Bounds on the spin states of a linear trimer of e_g ions with six electrons

The cluster has six orbitals and six electrons, with model parameters in eV:
- ions A and C: orbitals z² and x²−y² at ε = 0, with z² raised by 0.3; U = 3, J = 0.7
- ion B: orbitals z² and x²−y² at ε = −2, with z² raised by 0.3; U = 3, J = 0.7
Each atom has Σ εᵢnᵢ + U Σ nᵢ↑nᵢ↓, plus Kanamori's (U − 5J/2)nᵢnⱼ − 2J Sᵢ·Sⱼ + J(c†ᵢ↑c†ᵢ↓cⱼ↓cⱼ↑ + h.c.) for each pair of its orbitals. The hopping −t Σσ (c†ᵢσ cⱼσ + h.c.) has t = 0.6 for A(z²)–B(z²) and B(z²)–C(z²).

E(S) is this finite model's lowest energy with total spin S, measured from −0.4 eV, the rounded minimum without hopping. Which spin is lowest, and how much of the Hilbert space does a proof need?

Bounds are rounded outwards (lower ones down, upper ones up, after a tiny safety margin that can shift even round values). Unless stated otherwise, differences and percentages come from the printed numbers.

Write n(s) for an atom with n electrons and spin s. The atomic multiplets used below are
- A and C: 1(1/2) at 0; 2(1) at 1.2; 2(0) at 2.6; 3(1/2) at 6.1
- B: 1(1/2) at −2; 2(1) at −2.8; 2(0) at −1.4; 3(1/2) at 0.1

Sort the states of spin S into classes by the multiplet on each atom, merging classes that differ by a symmetry of the bond pattern. If a state's parts have lengths xₖ, then ⟨H⟩ ≥ Σ fₖxₖ² − 2Σ τₖₗxₖxₗ, where fₖ is class k's atomic energy and τₖₗ, for l < k, is the norm of the hopping between two classes. So this comparison matrix's lowest eigenvalue bounds E(S) from below. H also conserves the parity of the electron count in each of {A(z²), B(z²), C(z²)}, A(x²−y²), B(x²−y²) and C(x²−y²), so each parity sector can have its own matrix, and E(S) is at least the least of their bounds. Numerically a lowest state lies in (odd, odd, odd, odd) for S = 1 and 3. There the matrix has 11 classes for S = 1 and one class for S = 3.

class | A B C | f | τ to earlier rows, S = 1 | τ to earlier rows, S = 3 | x² at the bound, S = 1 | true weight
1 | 2(1) 2(1) 2(1) | 0 | – | – | 0.694 | 0.802
2 | 2(1) 2(0) 2(1) | 1.4 | – | no such state | 0.031 | <10⁻⁵
3 | 2(1) 2(1) 2(0) | 1.4 | – | no such state | 0.022 | 0.005
4 | 2(1) 3(1/2) 1(1/2) | 1.7 | 0.949 to 1, 0.600 to 2, 0.424 to 3 | no such state | 0.202 | 0.164
5 | 2(0) 2(1) 2(0) | 2.8 | – | no such state | 0.0002 | <10⁻⁵
6 | 2(1) 2(0) 2(0) | 2.8 | 0.424 to 4 | no such state | 0.007 | 0.003
7 | 2(0) 3(1/2) 1(1/2) | 3.1 | 0.600 to 3, 0.600 to 5, 0.424 to 6 | no such state | 0.003 | 0.00002
8 | 3(1/2) 2(1) 1(1/2) | 3.7 | 0.600 to 4, 0.520 to 7 | no such state | 0.009 | 0.002
9 | 3(1/2) 2(0) 1(1/2) | 5.1 | 0.520 to 4, 0.300 to 7 | no such state | 0.003 | 0.002
10 | 3(1/2) 1(1/2) 2(1) | 5.7 | 0.949 to 1, 0.600 to 2, 0.424 to 3, 0.424 to 6, 0.600 to 8, 0.520 to 9 | no such state | 0.028 | 0.022
11 | 3(1/2) 1(1/2) 2(0) | 7.1 | 0.600 to 3, 0.600 to 5, 0.424 to 6, 0.520 to 8, 0.300 to 9 | no such state | 0.0006 | <10⁻⁵

With their entries unrounded, the matrices' lowest eigenvalues are at least −0.705 and −0.001. Next, keep all states below a cut in f. Alone they give an upper bound. Keeping their coupling to the rest, whose own block is replaced by floors from its comparison matrix, gives a lower bound. For S = 1 the cuts keep 3, 44, 129 and 175 of 189 states. The last row is a verified diagonalization, and the others took 1 s in all.

method | E(0) | E(1) | E(2) | E(3)
classes by charge alone | ≥ −1.044 | ≥ −0.870 | ≥ −0.725 | ≥ −0.001
classes by multiplet | ≥ −0.559 | ≥ −0.705 | ≥ −0.446 | ≥ −0.001
classes by multiplet and parity | ≥ −0.559 | ≥ −0.705 | ≥ −0.446 | ≥ −0.001
cut at 1 eV | [−0.559, 0.001] | [−0.705, 0.001] | [−0.446, 0.001] | [−0.001, 0.001]
cut at 3 eV | [−0.558, −0.366] | [−0.593, −0.435] | [−0.446, −0.317] | [−0.001, 0.001]
cut at 6 eV | [−0.495, −0.492] | [−0.585, −0.584] | [−0.446, −0.445] | [−0.001, 0.001]
cut at 10 eV | [−0.495, −0.494] | [−0.585, −0.584] | [−0.446, −0.445] | [−0.001, 0.001]
all states | [−0.4946, −0.4945] | [−0.5848, −0.5847] | [−0.4459, −0.4458] | [−0.0001, 0.0001]

For S = 1 the multiplet bound in the sector shown misses the last row's upper end by 0.1203 eV, or 21% of |E(1)|, which measures the gain from hopping. Making the true state's couplings between classes all negative accounts for 4% of the unrounded slack; that part is interference around loops of classes. The ground state is a triplet, and the singlet is 90.1 to 90.3 meV higher. Given its upper bound, the rows down to classes by multiplet already exclude the other spins shown.

With every hopping scaled, the bound by multiplet and parity and a numerical eigenvector give these brackets.

factor | E(0) | E(1) | E(2) | E(3) | width/|E(1)|
0.25 | [−0.03453, −0.03409] | [−0.04326, −0.04240] | [−0.02604, −0.02603] | [−0.00001, 0.00001] | 2.0%
0.5 | [−0.1396, −0.1333] | [−0.176, −0.163] | [−0.10675, −0.10674] | [−0.00001, 0.00001] | 8.0%
1.5 | [−1.195, −1.010] | [−1.498, −1.155] | [−0.98511, −0.98510] | [−0.00001, 0.00001] | 30%
2 | [−1.963, −1.625] | [−2.440, −1.811] | [−1.64109, −1.64108] | [−0.00001, 0.00001] | 35%